The size of the ground state of a rounded cone, from energies alone

In the continuum in three dimensions, H = −∇² + V(r) (ħ = 1, mass ½), with V(r) = √(1 + r²). Without its wavefunction, bound the ground state's kinetic energy ⟨T⟩, ⟨r²⟩, ⟨1/r⟩, the probability P of r < 2.5, and the polarizability α, defined by the second-order shift −½αF² under a potential Fz. Each gap is relative to the middle of its interval.

Bounds are rounded outwards (lower ones down, upper ones up), and the least transition energy Δ is rounded down. Gaps and other percentages come from the printed numbers.

Validated node counts give 2.6640126 < E < 2.6640127 for the ground state, and put the lowest p level above 3.5928866. So every dipole transition costs at least Δ = 0.928873. The Thomas–Reiche–Kuhn sum Σ(Eₙ − E)|⟨n|z|0⟩|² = 1 then gives ⟨r²⟩ ≤ 3/Δ ≤ 3.2298 and ⟨T⟩ ≥ 3Δ/4 ≥ 0.69665 (Bertlmann–Martin).

For any f, the ground-state energy E(δ) of H + δf is concave in δ, with slope ⟨f⟩ at 0. So ⟨f⟩ lies between (E(δ) − E)/δ and (E − E(−δ))/δ, which need only lower bounds on E(±δ) and the upper bound on E. A numerical wavefunction was used to choose the size of δ, but any δ gives valid bounds.

For f = T, which changes the mass:
δ | E(δ) above | lower | E(−δ) above | upper | gap
0.1 | 2.73217 | 0.681 | 2.59150 | 0.726 | 6.4%
0.02 | 2.6779712 | 0.6979 | 2.6498805 | 0.7067 | 1.3%
0.004 | 2.6668180 | 0.7013 | 2.6612002 | 0.7032 | 0.27%

For f = r², H − δf is unbounded below, which gives no upper bound:
δ | E(δ) above | lower
0.02 | 2.726668 | 3.132
0.004 | 2.6768203 | 3.201
0.0008 | 2.6665859 | 3.2165

For f = 1/r:
δ | E(δ) above | lower | E(−δ) above | upper | gap
0.1 | 2.74176 | 0.777 | 2.58451 | 0.796 | 2.4%
0.02 | 2.6796999 | 0.7843 | 2.6482553 | 0.7879 | 0.46%
0.004 | 2.6671556 | 0.78572 | 2.6608667 | 0.78650 | 0.099%

For P, f is 1 inside r = 2.5 and 0 outside:
δ | E(δ) above | lower | E(−δ) above | upper | gap
0.1 | 2.751121 | 0.8710 | 2.576020 | 0.8800 | 1.0%
0.02 | 2.6815081 | 0.8747 | 2.6464818 | 0.8766 | 0.22%
0.004 | 2.6675145 | 0.87545 | 2.6605092 | 0.87588 | 0.049%

From ⟨T⟩ ≤ 0.7032, Heisenberg's inequality gives ⟨r²⟩ ≥ 2.25/⟨T⟩ ≥ 3.1996, and its Coulomb version gives ⟨1/r⟩ ≤ √⟨T⟩ ≤ 0.83858. The first is exact for a Gaussian and the second for an exponential. At the uncertified true values, ⟨T⟩ ≈ 0.70222, ⟨r²⟩ ≈ 3.2203 and ⟨1/r⟩ ≈ 0.78611, these two inequalities miss by 0.50% and 6.6%, while the sum rule misses ⟨r²⟩ by 0.30% and ⟨T⟩ by 0.79%.

Altogether 3.2165 ≤ ⟨r²⟩ ≤ 3.2298. Since α = 2Σ|⟨n|z|0⟩|²/(Eₙ − E), Cauchy–Schwarz with the sum rule gives α ≥ ⟨r²⟩²/4.5 ≥ 2.299 (Kirkwood), and replacing each denominator by Δ gives α ≤ 2⟨r²⟩/(3Δ) ≤ 2.319.

The same steps for other parameters, each with its own small δ:
- V = 0.2√(1 + r²) has Δ = 0.33563 and 0.2517 ≤ ⟨T⟩ ≤ 0.255, so 8.823 ≤ ⟨r²⟩ ≤ 8.939, which miss the uncertified 8.9011 by 0.88% and 0.43%. Concavity gives ⟨r²⟩ ≥ 8.880, so 17.5 ≤ α ≤ 17.8.
- V = 5√(1 + r²) has Δ = 2.4561 and 1.842 ≤ ⟨T⟩ ≤ 1.853, so 1.214 ≤ ⟨r²⟩ ≤ 1.222, which miss the uncertified 1.2195 by 0.45% and 0.21%. Concavity gives ⟨r²⟩ ≥ 1.217, so 0.329 ≤ α ≤ 0.332.
- V = 25√(1 + r²) has Δ = 6.1598 and 4.619 ≤ ⟨T⟩ ≤ 4.634, so 0.4855 ≤ ⟨r²⟩ ≤ 0.4871, which miss the uncertified 0.48672 by 0.25% and 0.078%. Concavity gives ⟨r²⟩ ≥ 0.4861, so 0.0525 ≤ α ≤ 0.0528.
- V = 100√(1 + r²) has Δ = 13.096 and 9.822 ≤ ⟨T⟩ ≤ 9.84, so 0.2286 ≤ ⟨r²⟩ ≤ 0.2291, which miss the uncertified 0.22902 by 0.18% and 0.035%. Concavity gives ⟨r²⟩ ≥ 0.2287, so 0.0116 ≤ α ≤ 0.0117.